Bottom of the lowest band, from local energies, in a rectangular lattice with plane group pg

A particle in the infinite continuum has H = −∇² + V, where

V = 0.1 C₁ + 0.1 C₂ + 0.2 C₃
C₁ = cos x
C₂ = sin x sin y
C₃ = sin 2y

The coordinates are the phases bᵢ·r of the cell's reciprocal basis, so ∇² = ∂x² + 0.5∂y², with energies in units of ħ²b₁²/2m. Reciprocal vectors G = (h, j) have integer entries, and |G|² = h² + 0.5j². Bound the least energy E₀, which is measured from V's mean.

Bounds are rounded outwards (lower ones down, upper ones up). Percentages come from the printed numbers.

Term by term V ≥ −(0.1×1 + 0.1×1 + 0.2×1) = −0.4, and subdividing the cell proves V ≥ v = −0.324. To improve on E₀ ≥ −0.324, write H = (∇ + ∇S)†·(∇ + ∇S) + ε, with S real and periodic. Here ε = V + ∇²S − |∇S|² is the local energy of exp(−S). The first term is nonnegative and annihilates exp(−S), so min ε ≤ E₀ ≤ max ε (Barta).

Build S from C₁, C₂ and C₃. Each symmetrized wave C below has −∇²C = tC, so its coefficient in ∇Cᵢ·∇Cⱼ is that in CᵢCⱼ times (tᵢ + tⱼ − t)/2.

wave | t | size at most
C₁ | 1 | 1
C₂ | 1.5 | 1
C₃ | 2 | 1
C₄ = sin x cos y | 1.5 | 1
C₅ = cos 2y | 2 | 1
C₆ = cos x sin 2y | 3 | 1
C₇ = cos 2x | 4 | 1
C₈ = sin 2x sin y | 4.5 | 1
C₉ = sin x cos 3y | 5.5 | 1
C₁₀ = cos 2x cos 2y | 6 | 1
C₁₁ = cos 4y | 8 | 1

C₁² = 1/2 + (1/2) C₇, so |∇C₁|² = 1/2 − (1/2) C₇
C₁C₂ = (1/2) C₈, so ∇C₁·∇C₂ = −(1/2) C₈
C₁C₃ = C₆, so ∇C₁·∇C₃ = 0
C₂² = 1/4 − (1/4) C₅ − (1/4) C₇ + (1/4) C₁₀, so |∇C₂|² = 3/8 − (1/8) C₅ + (1/8) C₇ − (3/8) C₁₀
C₂C₃ = (1/2) C₄ − (1/2) C₉, so ∇C₂·∇C₃ = (1/2) C₄ + (1/2) C₉
C₃² = 1/2 − (1/2) C₁₁, so |∇C₃|² = 1 + C₁₁

For S = s₁C₁ + s₂C₂ + s₃C₃, ε has mean −0.5 s₁² − 0.375 s₂² − s₃², and its terms include C₁ times 0.1 − s₁, C₂ times 0.1 − 1.5 s₂ and C₃ times 0.2 − 2 s₃.

The coefficients 0.1, 1/15 and 0.1 would make ∇²S cancel V. Tuned for a term-by-term estimate, S = 0.1 C₁ + 0.067 C₂ + 0.1 C₃ gives
ε = −0.016683375 − 0.0005 C₂ − 0.0067 C₄ + 0.000561125 C₅ + 0.004438875 C₇ + 0.0067 C₈ − 0.0067 C₉ + 0.001683375 C₁₀ − 0.01 C₁₁.
The waves add up to at most 0.03729 in size, so E₀ ≥ −0.0540.

Tuned for the true minimum, S = 0.093 C₁ + 0.057 C₂ + 0.097 C₃ gives
ε = −0.014951875 + 0.007 C₁ + 0.0145 C₂ + 0.006 C₃ − 0.005529 C₄ + 0.000406125 C₅ + 0.003918375 C₇ + 0.005301 C₈ − 0.005529 C₉ + 0.001218375 C₁₀ − 0.009409 C₁₁.
At (π/2, 3π/2), ε ≈ −0.0420, and subdivision proves −0.0424 ≤ ε ≤ 0.018 everywhere.

Since min ε is concave in S, it can be maximized numerically, and then proved by subdivision. The listed waves join S in order of their terms' sizes in the last ε above. The shortfall is measured from the upper end of −0.0165982 ≤ E₀ ≤ −0.0165981, which Ritz's method and a Schur complement give in 451 fully symmetric functions (the ground state is positive, so it has that symmetry).

waves in S | rounded coefficients of C₁, C₂, C₃ | E₀ ≥ | relative shortfall | time
C₁, C₂ and C₃ | 0.092, 0.057, 0.097 | −0.0424 | 155% | 65 ms
+ C₄, C₁₁ | 0.095, 0.064, 0.099 | −0.0286 | 72% | 55 ms
+ C₇, C₈, C₉ | 0.099, 0.066, 0.100 | −0.0188 | 13% | 43 ms
+ C₅, C₆, C₁₀ | 0.100, 0.067, 0.100 | −0.0179 | 7.8% | 68 ms
+ 11 more from the previous row's ε | 0.100, 0.067, 0.100 | −0.01722 | 3.7% | 0.1 s
+ 22 more from the previous row's ε | 0.099, 0.067, 0.100 | −0.01698 | 2.3% | 0.5 s

Second-order perturbation theory gives −0.1²×(1/2)/1 − 0.1²×(1/4)/1.5 − 0.2²×(1/2)/2 ≈ −0.0166667, which is provably too low, by about 0.41% of |E₀|.

Scale V by λ, and compare the first row's bound and relative shortfall with those of the Schur complement on the 6 functions of least t, which lowers λV among the rest to a floor proved afresh for each λ. Barta's bounds use the unrounded coefficients.

λ | E₀ at most | floor of λV | rounded coefficients in S | Barta | Schur
0.25 | −0.0010413970 | −0.0809 | 0.025, 0.016, 0.025 | −0.00284 (173%) | −0.0010414064 (0.00090%)
1 | −0.0165981 | −0.324 | 0.092, 0.057, 0.097 | −0.0424 (155%) | −0.0166080 (0.060%)
4 | −0.2508 | −1.3 | 0.26, 0.15, 0.31 | −0.462 (84%) | −0.2608 (4.0%)
16 | −2.57 | −5.18 | 0.57, 0.34, 0.74 | −3.16 (23%) | −3.96 (54%)

Barta's bound is the higher only at λ = 16.